Stability against breakup of charges (+4, −3, −3, +3) of masses (5, 2, 2, 1)

Four point charges move in continuous three-dimensional space, with H = Σ pᵢ²/2mᵢ + Σᵢ<ⱼ qᵢqⱼ/rᵢⱼ and ħ = 1. Particles 1 to 4 have charges +4, −3, −3, +3 and masses 5, 2, 2, 1. E is the bottom of the spectrum, at zero total momentum, with identical particles symmetric in space. Labels such as 12 name groups of particles. Is there a bound state, and by how much?

All bounds are rounded outwards (lower ones down, upper ones up), with T and the required −V rounded up. Percentages come from the printed numbers and, except the first trial function's, are rounded down.

By the HVZ theorem the continuum starts at the lowest breakup into two fragments. A trial energy proves binding only against lower bounds on those. A fragment with no attraction counts as 0, and a pair with attraction −g/r and ν = 1/mᵢ + 1/mⱼ has −g²/(2ν). Triples are bounded below by a verified local energy (Barta) or by their pairs. Upper bounds come from Gaussians or from their own breakups. Rounded outwards:
12, 13: g = 12, ν = 0.7, energy [−102.858, −102.857]
24, 34: g = 9, ν = 1.5, energy −27
123: [−126.173, −125.824], at least 22% below its pair 12
124, 134: [−103.020, −102.857], not shown to be below its pair 12
234: [−28.732, −28.567], at least 5.8% below its pair 24

The breakups, up to symmetry, are:
fragments | their charges | energy
12 + 34 | +1, 0 | [−129.858, −129.857]
123 + 4 | −2, +3 | [−126.173, −125.824]
124 + 3 | +4, −3 | [−103.020, −102.857]
234 + 1 | −3, +4 | [−28.732, −28.567]
14 + 23 | +7, −6 | 0
The lowest is 12 + 34.

A first trial function is exp(−Σ aᵢⱼrᵢⱼ²), with a₁₂ = a₁₃ = 45, a₂₄ = a₃₄ = 2.6 and the rest zero. Its kinetic energy is (3/2)Σaν ≈ (3/2)(2 × 45 × 0.7 + 2 × 2.6 × 1.5) ≈ 106.2. Each ⟨1/r⟩ is √(8/(πΩ)), where Ω is the pair's resistance in a network of conductances aᵢⱼ: Ω₁₂ = Ω₁₃ = 0.02162, Ω₁₄ = 0.2034, Ω₂₃ = 0.04202, Ω₂₄ = Ω₃₄ = 0.2028. The potential energy is −24 × 10.85 + 12 × 3.538 + 9 × 7.785 − 18 × 3.544 ≈ −211.7. The total, about −105.5, is 19% short of −129.858.

Sums of such Gaussians, symmetrized and with every aᵢⱼ locally optimized as a random search adds terms, under a growing cap on their widths, give in ball arithmetic the upper bounds U. Margins are relative, and rounded down.
Gaussians | U | margin below −129.858 | seconds
1 | −120.4 | −7.29% | 0.01
3 | −134.4 | 3.49% | 0.07
8 | −139.2 | 7.19% | 0.3
20 | −140.946 | 8.53% | 0.8
60 | −141.265 | 8.78% | 2.1
200 | −141.288 | 8.80% | 10

U first passes −129.858 with three Gaussians. The system is bound, by at least 11.4. A separate splitting of H into triples gives E ≥ −152.66, so the binding energy is at most 22.9.

In the last trial state (⟨1/r⟩ is rounded so as to raise the energy, and ⟨r⟩ is uncertified):
pairs | qᵢqⱼ | ⟨1/r⟩ | ⟨r⟩ | ⟨r⟩ of the pair alone
12, 13 | −12 | 12.965 | 0.129 | 0.0875
14 | +12 | 3.9941 | 0.331 | –
23 | +9 | 6.8722 | 0.194 | –
24, 34 | −9 | 4.5097 | 0.321 | 0.250
Its potential energy is thus V ≤ −282.55, and its kinetic energy is found to be T ≤ 175.28/m₁ + 93.165/m₂ + 93.165/m₃ + 13.071/m₄. For other masses the same state, best dilated, gives E ≤ −V²/(4T). That proves binding if it's below each breakup whose fragments don't have opposite charges, since a 1/r tail binds any that do. For example:
change | T | E ≤ | those breakups ≥ | verdict
m₁ × 0.8 | 150.06 | −133.00 | −123.00 (12 + 34) | bound
m₁ × 1.25 | 134.29 | −148.62 | −136.10 (12 + 34) | bound
m₂ × 0.8 | 152.94 | −130.49 | −127.79 (13 + 24) | bound
m₂ × 1.25 | 131.98 | −151.22 | −147.00 (12 + 34) | bound
m₄ × 0.8 | 144.56 | −138.06 | −126.00 (12 + 34) | bound
m₄ × 1.25 | 138.68 | −143.91 | −134.02 (12 + 34) | bound
m₂ and m₃ × 0.8 | 164.59 | −121.26 | −112.20 (12 + 34) | bound
m₂ and m₃ × 1.25 | 122.66 | −162.71 | −148.93 (12 + 34) | bound
At the original masses it's enough that −V ≥ 270.92 > √(4 × 141.30 × 129.858). The repulsions add up to at most 109.8 and can only raise thresholds, so they could all be 10% stronger.

Suppose that only one level of the trial state's symmetry lay below ρ = −129.858, which isn't proved. With the state's variance of 392 and ρ − U ≥ 11.4, Temple's inequality would give E ≥ −141.28898 − 392/11.4 ≥ −175.7, no better than −152.66. A further calculation, which weights the residual by the inverse kinetic energy (Lehmann and Goerisch), would give −141.3090. Without the hypothesis, this shows only that some level lies between that value and ρ.